Hydrogen in a lens-shaped cavity and an electric field

Hard paraboloids keep an electron to r + z < 3 and r − z < 3, with H = −½∇² − 1/r + 0.2z, in atomic units. Enclose E, the lowest level with L_z = 1, in the 3D continuum.

Bounds are rounded outwards (lower ones down, upper ones up), as are the least and greatest ratios before they are added. Gaps come from the printed numbers.

The cavity runs from z = −1.5 to 1.5, so the free atom gives E ≥ −0.125 − 0.3.

With ξ = r + z, η = r − z and ψ = (x + iy) f(ξ)g(η), r(H − ε)ψ/ψ = α(ξ) + β(η) − 1, where
  αf = −ξf″ − 2f′ + (0.05ξ² − ½εξ)f,
  βg = −ηg″ − 2g′ + (−0.05η² − ½εη)g.
For positive f and g that vanish at the wall, min α + min β ≥ 1 proves E ≥ ε, and max α + max β ≤ 1 proves E ≤ ε, since (H − ε)ψ/ψ then has one sign (Barta). Put ξ = 3t in f and η = 3t in g, with derivatives in t from now on. When a quotient's numerator and denominator are expanded in t^j(1 − t)^(n − j), it is a weighted mean of the ratios of their coefficients.

At ε = 1.31:
  3αf = −t f″ − 2f′ − (5.895t − 1.35t²)f, and a finite α needs f″(1) = −2f′(1),
  f = (1 − t)(19 + 2t − 13t² + 4t³) = 19 − 17t − 15t² + 17t³ − 4t⁴,
  α = (34 + 11.995t − 66.14t² + 79.335t³ − 41.13t⁴ + 5.4t⁵)/[3(19 + 2t − 13t² + 4t³)],
  with ratios 34/57 ≈ 0.5965, 181.995/291 ≈ 0.6254, 321.84/555 ≈ 0.5799, 292.885/501 ≈ 0.5846, 137.1/216 ≈ 0.6347, 23.46/36 ≈ 0.6517.
  βg = −(1/3)t g″ − (2/3)g′ − (1.965t + 0.45t²)g, and a finite β needs g″(1) = −2g′(1),
  g = (1 − t)(12 + 3t − 4t² − 4t³ + 2t⁴) = 12 − 9t − 7t² + 6t⁴ − 2t⁵,
  β = (6 − 3.58t + 8.705t² − 13.49t³ + 9.66t⁴ − 2.13t⁵ − 0.9t⁶)/(12 + 3t − 4t² − 4t³ + 2t⁴),
  with ratios 6/12 ≈ 0.5000, 32.42/75 ≈ 0.4323, 80.805/191 ≈ 0.4231, 105.53/250 ≈ 0.4221, 75.62/176 ≈ 0.4297, 29.64/63 ≈ 0.4705, 4.265/9 ≈ 0.4739.
Since 0.579 + 0.422 > 1, E ≥ 1.31.

At ε = 1.39:
  αf = −(1/3)t f″ − (2/3)f′ − (2.085t − 0.45t²)f,
  f = (1 − t)(14 + 2t − 9t² + 3t⁴ − t⁵) = 14 − 12t − 11t² + 9t³ + 3t⁴ − 4t⁵ + t⁶,
  α = (8 + 0.81t − 3.87t² − 6.335t³ + 9.95t⁴ − 6.255t⁵ + 3.435t⁶ − 0.45t⁷)/(14 + 2t − 9t² + 3t⁴ − t⁵),
  with ratios 8/14 ≈ 0.5714, 56.81/100 ≈ 0.5681, 168.99/297 ≈ 0.5690, 266.465/475 ≈ 0.5610, 242.11/443 ≈ 0.5465, 127.035/242 ≈ 0.5249, 36.945/72 ≈ 0.5131, 5.285/9 ≈ 0.5872.
  3βg = −t g″ − 2g′ − (6.255t + 1.35t²)g,
  g = (1 − t)(14 + 6t − 8t² − 3t³ + 2t⁴) = 14 − 8t − 14t² + 5t³ + 5t⁴ − 2t⁵,
  β = (16 + 12.43t − 16.43t² − 18.06t³ + 29.565t⁴ − 8.46t⁵ − 2.7t⁶)/[3(14 + 6t − 8t² − 3t³ + 2t⁴)],
  with ratios 16/42 ≈ 0.3810, 108.43/270 ≈ 0.4016, 285.72/696 ≈ 0.4105, 360.52/915 ≈ 0.3940, 241.105/645 ≈ 0.3738, 88.92/231 ≈ 0.3849, 12.345/33 ≈ 0.3741.
Since 0.588 + 0.411 < 1, E ≤ 1.39.

Polynomials fitted to flatten α and β do better, and are checked exactly. Numerical solutions guide the fits and each ε. The ranges are taken at ε ≈ E, and gaps are relative to the rise 1.47 above the free level. Degree 2 gave no enclosure.
degree | range of α | range of β | lower | upper | relative gap | seconds
3 | 0.43 | 0.33 | 1.15 | 2.11 | 0.65 | 0.2
4 | 0.015 | 0.11 | 1.28 | 1.41 | 0.088 | 0.2
6 | 5.0e-4 | 0.0017 | 1.3471 | 1.3492 | 0.0014 | 0.1
8 | 8.5e-6 | 1.4e-5 | 1.348175 | 1.348196 | 1.4e-5 | 0.2
11 | 1.5e-9 | 6.8e-9 | 1.3481855887 | 1.3481855962 | 5.1e-9 | 0.2
α and β approach the separation constants 0.5817 and 0.4183 (uncertified).

Varying the coefficient of z:
coefficient of z | lower | upper
−0.2 | 1.34818 | 1.34819
0 | 1.35083 | 1.35084
0.2 | 1.34818 | 1.34819
0.4 | 1.34025 | 1.34026
E is concave in that coefficient, so at 0.2 the chords give −0.040 ≤ ⟨z⟩ ≤ −0.013.